Ground-state bootstrap of coupled anharmonic modes

On the whole of ℝ², with ħ = 1, H = ½(p_x² + p_y²) + V and
  V = 0.5x⁴ + y⁴ − 2x²y − 0.1x²y².
Bound the ground energy E₀ on both sides.

Bounds, including derived ones, are rounded outwards (lower ones down, upper ones up). Widths and growth factors come from the printed numbers, and keep two significant digits.

The ground state is invariant under x → −x. The partial derivatives of V are
  V_x = 2x³ − 0.2xy² − 4xy
  V_y = −0.2x²y + 4y³ − 2x²
Stationarity, ⟨[H, O]⟩ = 0, gives
  O = xp_x: ⟨p_x²⟩ = 2⟨x⁴⟩ − 0.2⟨x²y²⟩ − 4⟨x²y⟩
  O = yp_y: ⟨p_y²⟩ = −0.2⟨x²y²⟩ + 4⟨y⁴⟩ − 2⟨x²y⟩
  O = p_y: −0.2⟨x²y⟩ + 4⟨y³⟩ − 2⟨x²⟩ = 0
So E₀ = ⟨ε⟩, with ε = 1.5x⁴ − 0.3x²y² + 3y⁴ − 5x²y.

Every state has ⟨O†O⟩ ≥ 0, and the ground state also has ⟨O†[H, O]⟩ ≥ 0, as O cannot lower its energy. For O = ∂_x + W, with a polynomial W, these are ⟨P⟩ ≥ 0 and ⟨N⟩ ≥ 0, where
  P = xV_x + W² − W_x, N = ½V_xx − 2WV_x + 0.5|∇W|², and likewise in the other variables.

From below:
  O = ∂_x + 0.8x − 0.5xy: P₁ = 2x⁴ + 0.05x²y² − 4.8x²y + 0.64x² + 0.5y − 0.8
  O = ∂_y − 0.3 + y − 0.8x² + y²: P₂ = 0.64x⁴ − 1.8x²y² + 5y⁴ − 3.6x²y + 2y³ + 0.48x² + 0.4y² − 2.6y − 0.91
  ε − 0.5P₁ − 0.5P₂ = 0.18x⁴ + 0.575x²y² + 0.5y⁴ − 0.8x²y − y³ − 0.56x² − 0.2y² + 1.05y + 0.855
This equals 0.27 + Σ vᵀGv, where the positive pivots of G's Gaussian elimination show that it is a sum of squares:
  v = (y², x², y, 1), G = [0.5, 0.2325, −0.5, −0.44; 0.2325, 0.18, −0.324, −0.307; −0.5, −0.324, 0.68, 0.525; −0.44, −0.307, 0.525, 0.585], pivots ≈ 0.50, 0.072, 0.064, 0.020
  v = (xy, x), G = [0.11, −0.076; −0.076, 0.054], pivots ≈ 0.11, 0.0015
Hence E₀ ≥ 0.27.

From above:
  O = ∂_x + 2.6x: N₃ = −10.4x⁴ + 1.04x²y² + 20.8x²y + 3x² − 0.1y² − 2y + 3.38
  O = ∂_y + 3.3y: N₄ = 1.32x²y² − 26.4y⁴ + 13.2x²y − 0.1x² + 6y² + 5.445
  −ε − 0.15N₃ − 0.14N₄ − 0.15V_y = 0.06x⁴ − 0.0408x²y² + 0.696y⁴ + 0.062x²y − 0.6y³ − 0.136x² − 0.825y² + 0.3y − 1.2693
This equals −1.8 + vᵀGv:
  v = (y², x², y, 1), G = [0.696, −0.0204, −0.3, −0.5; −0.0204, 0.06, 0.031, −0.068; −0.3, 0.031, 0.175, 0.15; −0.5, −0.068, 0.15, 0.5307], pivots ≈ 0.70, 0.059, 0.037, 0.024
Hence E₀ ≤ 1.8.

Give weight 1 to x and y and weight 2 to each momentum. Both conditions, for all O up to a total weight, and stationarity, for products of two such O, form a semidefinite program in the moments. Its least and greatest ⟨H⟩ bound E₀, and its duals are checked exactly. The width between the bounds is relative to the zero-point energy, E₀ − min V ≈ 2.19.

constraints | free moments | lower | upper | width | seconds
⟨V⟩ with position moments only | 8 | −1.2311 | none | — | 0.02
weight 2, without ⟨O†[H, O]⟩ ≥ 0 | 7 | 0.42 | none | — | 0.02
weight 2 (8 operators) | 10 | 0.42 | 1.65 | 0.56 | 0.03
weight 3 (16 operators) | 20 | 0.924 | 1.18 | 0.12 | 0.06
weight 4 (30 operators) | 30 | 0.95382 | 0.969 | 0.0069 | 0.2
weight 5 (50 operators) | 48 | 0.9542013 | 0.954267 | 3.0×10⁻⁵ | 0.6
weight 6 (80 operators) | 65 | 0.95420520 | 0.95420555 | 1.6×10⁻⁷ | 2

Trial states give E₀ ≤ 1.08 (Hartree product) and E₀ ≤ 0.95420525 (44 oscillator states a variable). The bootstrap's upper bound passes the first at weight 4.

With constraints left out at weight 5, each bound's distance from the opposite end of the best interval, [0.95420520, 0.95420525], grows by the factor in brackets:

restriction | lower | upper
momenta appear in no product | 0.930 (×6100) | 1.44 (×7900)
no O above weight 2 mixes variables | 0.9511 (×790) | 1.044 (×1500)
⟨O†O⟩ only without momenta | 0.9531 (×280) | 0.9579 (×60)
⟨O†O⟩ only to weight 4 | 0.954145 (×15) | 0.9565 (×37)
no O of weight 5 acts on y | 0.95399 (×54) | 0.9617 (×120)

The same constraints bound other means. The further columns are uncertified.

mean of | certified at weight 5 | a loose optimum at weight 2, without ⟨O†[H, O]⟩ ≥ 0 | Hartree product state
y | [0.37762, 0.37772] | 0.62 | 0.32
x² | [0.67769, 0.67786] | 1.500 | 0.49
y² | [0.44499, 0.44507] | 0.81 | 0.36
x²y² | [0.44013, 0.44028] | 1.29 | 0.18
x⁴ | [1.13981, 1.14016] | 2.795 | 0.61
p_x² | [0.54435, 0.54446] | 0.23 | 0.55

The loose optimum has ⟨x⁴⟩/⟨x²⟩² = 1.24, while the true ratio is in [2.480, 2.483]. O = x + 0.38xy − 0.08x³ − 0.05xy² has zero mean, ⟨O[H, O]⟩ ≤ 0.5206 and ⟨O²⟩ ≥ 0.7851, so E₁ − E₀ ≤ 0.664 (diagonalization gives 0.655). The variance of y is at least 0.302, so the dipole sum rule makes its polarizability at least 4 × 0.302² ≥ 0.364.